Ground-state bootstrap of three capacitively coupled Josephson junctions

Superconducting islands 1, 2 and 3 and the ground, 0, are joined by the junctions 1–3, 2–3 and 3–0. A junction of the default area, 1, has capacitance C and Josephson energy 3, in units of e²/2C. A further capacitance 0.5C joins each of 1–0, 2–0 and 3–0. H = 4nᵀc⁻¹n + V, where c is the capacitance matrix in units of C, nⱼ = −i ∂/∂φⱼ counts Cooper pairs, with no cut-off, and
  V = −3 cos φ₃ − 3 cos(φ₁ − φ₃) − 3 cos(φ₂ − φ₃).
Bound the ground energy E₀ on both sides.

Bounds, including derived ones, are rounded outwards (lower ones down, upper ones up). Gaps and growth factors come from the printed numbers.

Here c = [1.5, 0, −1; 0, 1.5, −1; −1, −1, 3.5], so the charging energy is (136n₁² + 64n₁n₂ + 96n₁n₃ + 136n₂² + 96n₂n₃ + 72n₃²)/39. The ground state is invariant under (φ₁, φ₂, φ₃) → (−φ₁, −φ₂, −φ₃) and (φ₁, φ₂) → (φ₂, φ₁). For an angle θ, write i[H, θ] = 2κm with [θ, m] = i, and V′ = i[m, V]. The stationarity of m sin tθ is the recursion 2κt⟨m cos tθ m⟩ = ⟨V′ sin tθ⟩ − ½κt³⟨cos tθ⟩. For instance, at t = 1:
  θ = φ₁ − φ₃: κ = 112/39, m = (11n₁ − 2n₂ − 3n₃)/14, V′ = (−9 sin φ₃ + 42 sin(φ₁ − φ₃) + 3 sin(φ₂ − φ₃))/14
    ⟨m cos θ m⟩ = (1638 + 351⟨cos φ₁⟩ − 1568⟨cos(φ₁ − φ₃)⟩ + 117⟨cos(φ₁ − φ₂)⟩ − 351⟨cos(φ₁ − 2φ₃)⟩ − 1638⟨cos(2φ₁ − 2φ₃)⟩ − 117⟨cos(φ₁ + φ₂ − 2φ₃)⟩)/6272
  θ = φ₃: κ = 24/13, m = (2n₁ + 2n₂ + 3n₃)/3, V′ = 3 sin φ₃ − sin(φ₁ − φ₃) − sin(φ₂ − φ₃)
    ⟨m cos θ m⟩ = (39 + 13⟨cos φ₁⟩ + 13⟨cos φ₂⟩ − 24⟨cos φ₃⟩ − 39⟨cos 2φ₃⟩ − 13⟨cos(φ₁ − 2φ₃)⟩ − 13⟨cos(φ₂ − 2φ₃)⟩)/96

For a real periodic F, H is the local energy ε = (H exp F)/exp F plus a positive form in the operators ∂ⱼ − ∂ⱼF. Take
  F = 0.6 cos φ₃ + 0.5 cos(φ₁ − φ₃) + 0.5 cos(φ₂ − φ₃)
  ∂₁F = −0.5 sin(φ₁ − φ₃)
  ∂₂F = −0.5 sin(φ₂ − φ₃)
  ∂₃F = −0.6 sin φ₃ + 0.5 sin(φ₁ − φ₃) + 0.5 sin(φ₂ − φ₃)
  ε = (−1024 − 180 cos φ₁ − 180 cos φ₂ − 1845 cos φ₃ − 1525 cos(φ₁ − φ₃) − 50 cos(φ₁ − φ₂) − 1525 cos(φ₂ − φ₃) + 324 cos 2φ₃ + 180 cos(φ₁ − 2φ₃) + 180 cos(φ₂ − 2φ₃) + 350 cos(2φ₁ − 2φ₃) + 50 cos(φ₁ + φ₂ − 2φ₃) + 350 cos(2φ₂ − 2φ₃))/975
A sum of squares proves ε ≥ −5.1, so E₀ ≥ −5.1. With more harmonics,
  F = 0.82 cos φ₃ + 0.7 cos(φ₁ − φ₃) + 0.7 cos(φ₂ − φ₃) − 0.06 cos 2φ₃ − 0.03 cos(2φ₁ − 2φ₃) − 0.03 cos(2φ₂ − 2φ₃)
  ε = (−50005 − 8610 cos φ₁ − 8610 cos φ₂ − 31797 cos φ₃ − 108 cos 2φ₁ + 1260 cos(φ₁ + φ₃) − 21185 cos(φ₁ − φ₃) − 2450 cos(φ₁ − φ₂) − 108 cos 2φ₂ + 1260 cos(φ₂ + φ₃) − 21185 cos(φ₂ − φ₃) + 4329 cos 2φ₃ + 738 cos(2φ₁ − φ₃) + 8610 cos(φ₁ − 2φ₃) + 738 cos(2φ₂ − φ₃) + 8610 cos(φ₂ − 2φ₃) − 4428 cos 3φ₃ + 8750 cos(2φ₁ − 2φ₃) + 210 cos(2φ₁ − φ₂ − φ₃) − 18 cos(2φ₁ − 2φ₂) + 2450 cos(φ₁ + φ₂ − 2φ₃) − 1260 cos(φ₁ − 3φ₃) + 210 cos(φ₁ − 2φ₂ + φ₃) + 8750 cos(2φ₂ − 2φ₃) − 1260 cos(φ₂ − 3φ₃) + 324 cos 4φ₃ − 738 cos(2φ₁ − 3φ₃) − 738 cos(2φ₂ − 3φ₃) − 2940 cos(3φ₁ − 3φ₃) − 210 cos(2φ₁ + φ₂ − 3φ₃) + 108 cos(2φ₁ − 4φ₃) − 210 cos(φ₁ + 2φ₂ − 3φ₃) − 2940 cos(3φ₂ − 3φ₃) + 108 cos(2φ₂ − 4φ₃) + 126 cos(4φ₁ − 4φ₃) + 18 cos(2φ₁ + 2φ₂ − 4φ₃) + 126 cos(4φ₂ − 4φ₃))/24375
Now ε ≥ −4.67, so E₀ ≥ −4.67.

At level L, an operator O combines products of up to L of V's exponentials, and of up to L − 1 with one nⱼ. Every state has ⟨O†O⟩ ≥ 0, and the ground state is stationary and has ⟨O†[H, O]⟩ ≥ 0 too. The least and greatest ⟨H⟩ that they allow bound E₀, by exactly checked semidefinite duals. The gap is from the lower bound to the best trial energy, relative to the energy gained from V, −E₀ ≈ 3.84.

L | operators | lower, from ⟨O†O⟩ alone | lower | upper | gap | seconds
1 | 10 | −4.56 | −4.35 | none | 0.13 | 0.1
2 | 46 | −3.924 | −3.8541 | −2.51 | 0.0024 | 0.8
3 | 138 | −3.859 | −3.84504 | −3.46 | 4.4×10⁻⁵ | 31

Trial states give E₀ ≤ −2.77 (a product state) and E₀ ≤ −3.84487 (all |nⱼ| ≤ 9). The bootstrap's upper bound can't pass about −3.69, the ground energy with n shifted by (0.5, 0.5, 0.5), whose commutators are the same. With constraints left out at level 2:

restriction | lower | distance from the best trial energy grows by
no exponential multiplies an nⱼ | −3.99 | ×16
only multiples of one term's angle | −3.859 | ×1.5
⟨O†[H, O]⟩ ≥ 0 only at level 1, stationarity kept | −3.921 | ×8.2
no product of two exponentials | −3.96 | ×12
no new operator uses φ₃ | −4.00 | ×17

The constraints bound other means too. The last two columns are uncertified.

mean of | certified at level 2, with ⟨H⟩ ≤ the trial energy | an optimum of ⟨O†O⟩ ≥ 0 at level 1 | product state
cos(φ₁ − φ₃) | [0.617, 0.651] | 0.66 | 0.41
cos φ₃ | [0.707, 0.733] | 0.73 | 0.80
n₁² | [0.244, 0.281] | 0.20 | 0.15
n₁n₂ | [−0.008, 0.003] | −0.0020 | 0 within 10⁻⁴
n₃² | [0.729, 0.792] | 0.57 | 0.57

O = −sin φ₃ − 0.3 sin(φ₁ − φ₃) − 0.3 sin(φ₂ − φ₃) has zero mean, ⟨O[H, O]⟩ ≤ 1.182 and ⟨O²⟩ ≥ 0.375, so E₁ − E₀ ≤ 3.152 (diagonalization gives 2.616). Second-order perturbation theory gives −5.57, which is provably too low. The harmonic approximation min V + ½Σω, with min V ≈ −9 and ω ≈ 2.89, 4, 4.60, gives −3.255, which is provably too high.